The Neumann gap of a polyomino of 20 squares

· · · · A B C ·
· · · · D E F ·
· · · G H I J ·
K · L M N · O P
Q R S · T · · ·

With ∂ψ/∂n = 0 on the boundary of these 20 unit squares, the continuum −∇² has λ₁ = 0. Bound λ₂. Does the Payne–Weinberger bound for convex regions survive?

Bounds are rounded outwards (lower ones down, upper ones up). Widths and ratios come from the printed bounds.

Let m be the mean of ψ on a square. Over adjacent pairs, Σ(m − m′)² ≤ ∫|∇ψ|², and the variance within the squares is at most ∫|∇ψ|²/π². Adding the variances between and within them gives 1/λ₂ ≤ 1/a + 1/π², where a is the gap of the squares' graph Laplacian.

Dropping BE, CF, EI, FJ and MN leaves a tree. Join every pair of squares by its path. By Cauchy–Schwarz, 20/a is at most the largest total length of the paths through one link.

link | smaller side | sizes | each side's summed distances to it | total length
GH | GKLMQRS | 7, 13 | 21, 28 | 7×13 + 13×21 + 7×28 = 560
GM | KLMQRS | 6, 14 | 15, 41 | 6×14 + 14×15 + 6×41 = 540
LM | KLQRS | 5, 15 | 10, 55 | 5×15 + 15×10 + 5×55 = 500
DH | ABCDEF | 6, 14 | 9, 41 | 6×14 + 14×9 + 6×41 = 456
LS | KQRS | 4, 16 | 6, 70 | 4×16 + 16×6 + 4×70 = 440
RS | KQR | 3, 17 | 3, 86 | 3×17 + 17×3 + 3×86 = 360
HI | IJOP | 4, 16 | 6, 46 | 4×16 + 16×6 + 4×46 = 344
IJ | JOP | 3, 17 | 3, 62 | 3×17 + 17×3 + 3×62 = 288
AD | ABC | 3, 17 | 3, 58 | 3×17 + 17×3 + 3×58 = 276
QR | KQ | 2, 18 | 1, 103 | 2×18 + 18×1 + 2×103 = 260
JO | OP | 2, 18 | 1, 79 | 2×18 + 18×1 + 2×79 = 212
AB | BC | 2, 18 | 1, 75 | 2×18 + 18×1 + 2×75 = 204
DE | EF | 2, 18 | 1, 61 | 2×18 + 18×1 + 2×61 = 176
HN | NT | 2, 18 | 1, 53 | 2×18 + 18×1 + 2×53 = 160
KQ | K | 1, 19 | 0, 121 | 19 + 121 = 140
OP | P | 1, 19 | 0, 97 | 19 + 97 = 116
BC | C | 1, 19 | 0, 93 | 19 + 93 = 112
EF | F | 1, 19 | 0, 79 | 19 + 79 = 98
NT | T | 1, 19 | 0, 71 | 19 + 71 = 90

So a ≥ 1/28 and λ₂ ≥ 0.0355. The full Laplacian has the diagonal (2, 3, 2, 3, 4, 3, 2, 4, 3, 3, 1, 2, 3, 3, 2, 1, 2, 2, 2, 1). With 0.0704 taken off it, the pivots are 1.93, 2.41, 1.51, 2.27, 2.69, 1.58, 1.93, 2.78, 1.77, 1.14, 0.930, 1.93, 1.71, 1.19, 0.749, −0.405, 0.854, 0.758, 0.0021, 0.10. Only P's is negative, so a > 0.0704 and λ₂ ≥ 0.0699. From above, try a bilinear ψ with these corner values:

  ·   ·   ·   ·  −8  −9  −9 −10   ·
  ·   ·   ·   ·  −7  −8  −9 −10   ·
  ·   ·   ·   1  −3  −6  −9 −10   ·
 24  24  10   5   1  −4 −10 −11 −12
 23  22  14   9   1   0 −11 −12 −12
 23  20  16  14   1   1   ·   ·   ·

Summed from A to T, ∫|∇ψ|² = (12 + 4 + 6 + 82 + 34 + 6 + 192 + 154 + 132 + 12 + 16 + 246 + 256 + 94 + 12 + 4 + 34 + 232 + 156 + 4)/6 = 844/3, ∫ψ² = (2310 + 2758 + 3252 + 1336 + 2320 + 3252 + 132 + 400 + 1956 + 3606 + 19468 + 3372 + 700 + 52 + 4362 + 4972 + 17440 + 11776 + 6396 + 22)/36 = 44941/18 and ∫ψ = −3/2. Without its mean, ψ gives λ₂ ≤ 0.113. On triangles of diameter h, Crouzeix–Raviart elements with Liu's correction, and conforming linear ones, give these lower and upper bounds:

h | edges | lower | upper | width/upper | time
1 | 136 | 0.083 | 0.113 | 27% | 7 ms
1/2 | 512 | 0.089 | 0.102 | 13% | 20 ms
1/4 | 1984 | 0.0928 | 0.0975 | 4.8% | 30 ms
1/8 | 7808 | 0.0941 | 0.0960 | 2.0% | 0.2 s (also bounding λ₃ to λ₆)

The farthest corners are 7 apart across and 5 in height. For a convex region, Payne and Weinberger would give λ₂ ≥ π²/74 = 0.133. Here that is false: it is 1.39 times the upper bound 0.0960, and the bilinear trial state already refutes it.